The Neumann gap of a polyomino of 15 squares

· · A · ·
B C D E ·
F G H I ·
J K L M N
· O · · ·

With ∂ψ/∂n = 0 on the boundary of these 15 unit squares, the continuum −∇² has λ₁ = 0. Bound λ₂. Where does the comparison with a graph lose?

Bounds are rounded outwards (lower ones down, upper ones up). Widths come from the printed bounds.

Let m be the mean of ψ on a square. Over adjacent pairs, Σ(m − m′)² ≤ ∫|∇ψ|², and the variance within the squares is at most ∫|∇ψ|²/π². Adding the variances between and within them gives 1/λ₂ ≤ 1/a + 1/π², where a is the gap of the squares' graph Laplacian.

Dropping BF, CG, EI, JK, KL and LM leaves a tree. Join every pair of squares by its path. By Cauchy–Schwarz, 15/a is at most the largest total length of the paths through one link.

link | smaller side | sizes | each side's summed distances to it | total length
GH | FGJKO | 5, 10 | 6, 17 | 5×10 + 10×6 + 5×17 = 195
DH | ABCDE | 5, 10 | 5, 18 | 5×10 + 10×5 + 5×18 = 190
HI | IMN | 3, 12 | 3, 22 | 3×12 + 12×3 + 3×22 = 138
IM | MN | 2, 13 | 1, 34 | 2×13 + 13×1 + 2×34 = 107
CD | BC | 2, 13 | 1, 30 | 2×13 + 13×1 + 2×30 = 99
FG | FJ | 2, 13 | 1, 30 | 2×13 + 13×1 + 2×30 = 99
GK | KO | 2, 13 | 1, 30 | 2×13 + 13×1 + 2×30 = 99
MN | N | 1, 14 | 0, 47 | 14 + 47 = 61
BC | B | 1, 14 | 0, 43 | 14 + 43 = 57
FJ | J | 1, 14 | 0, 43 | 14 + 43 = 57
KO | O | 1, 14 | 0, 43 | 14 + 43 = 57
AD | A | 1, 14 | 0, 32 | 14 + 32 = 46
DE | E | 1, 14 | 0, 32 | 14 + 32 = 46
HL | L | 1, 14 | 0, 27 | 14 + 27 = 41

So a ≥ 1/13 and λ₂ ≥ 0.0763. The full Laplacian has the diagonal (1, 2, 3, 4, 2, 3, 4, 4, 3, 2, 4, 3, 3, 1, 1). With 0.413 taken off it, the pivots are 0.587, 1.59, 1.96, 1.37, 0.858, 1.61, 1.25, −1.42, 7.72, 1.23, 2.87, 2.51, 1.90, 0.060, 0.0063. Only H's is negative, so a > 0.413 and λ₂ ≥ 0.396. From above, try a bilinear ψ with these corner values:

  ·   ·   3   2   ·   ·
−11  −8   0   4   7   ·
−11  −8  −2   6   9   ·
−12  −9  −2   7  15  21
−12 −10  −5   8  17  21
  ·  −9 −10   ·   ·   ·

Summed from A to O, ∫|∇ψ|² = (40 + 54 + 304 + 232 + 78 + 60 + 256 + 436 + 280 + 40 + 244 + 748 + 448 + 160 + 84)/6 = 1732/3, ∫ψ² = (196 + 3276 + 880 + 256 + 1560 + 3630 + 1120 + 400 + 3214 + 4180 + 1642 + 514 + 5194 + 12400 + 2634)/36 = 10274/9 and ∫ψ = −1/2. Without its mean, ψ gives λ₂ ≤ 0.506. On triangles of diameter h, Crouzeix–Raviart elements with Liu's correction, and conforming linear ones, give these lower and upper bounds:

h | edges | lower | upper | width/upper | time
1 | 100 | 0.432 | 0.505 | 14% | 7 ms
1/2 | 380 | 0.453 | 0.481 | 5.8% | 10 ms
1/4 | 1480 | 0.4617 | 0.4716 | 2.1% | 30 ms
1/8 | 5840 | 0.4647 | 0.4685 | 0.81% | 0.2 s (also bounding λ₃ to λ₆)

Test each step on an accurate normalized trial state, of energy 0.4666 (uncertified). Its Σ(m − m′)² is 0.404, which is 87% of that energy. Its means carry 96.4% of the norm, and their Rayleigh quotient on the graph is 0.419, against a ≈ 0.414. The largest jumps in m are 0.28 at LM, 0.26 at KL, 0.22 at GH and 0.22 at MN.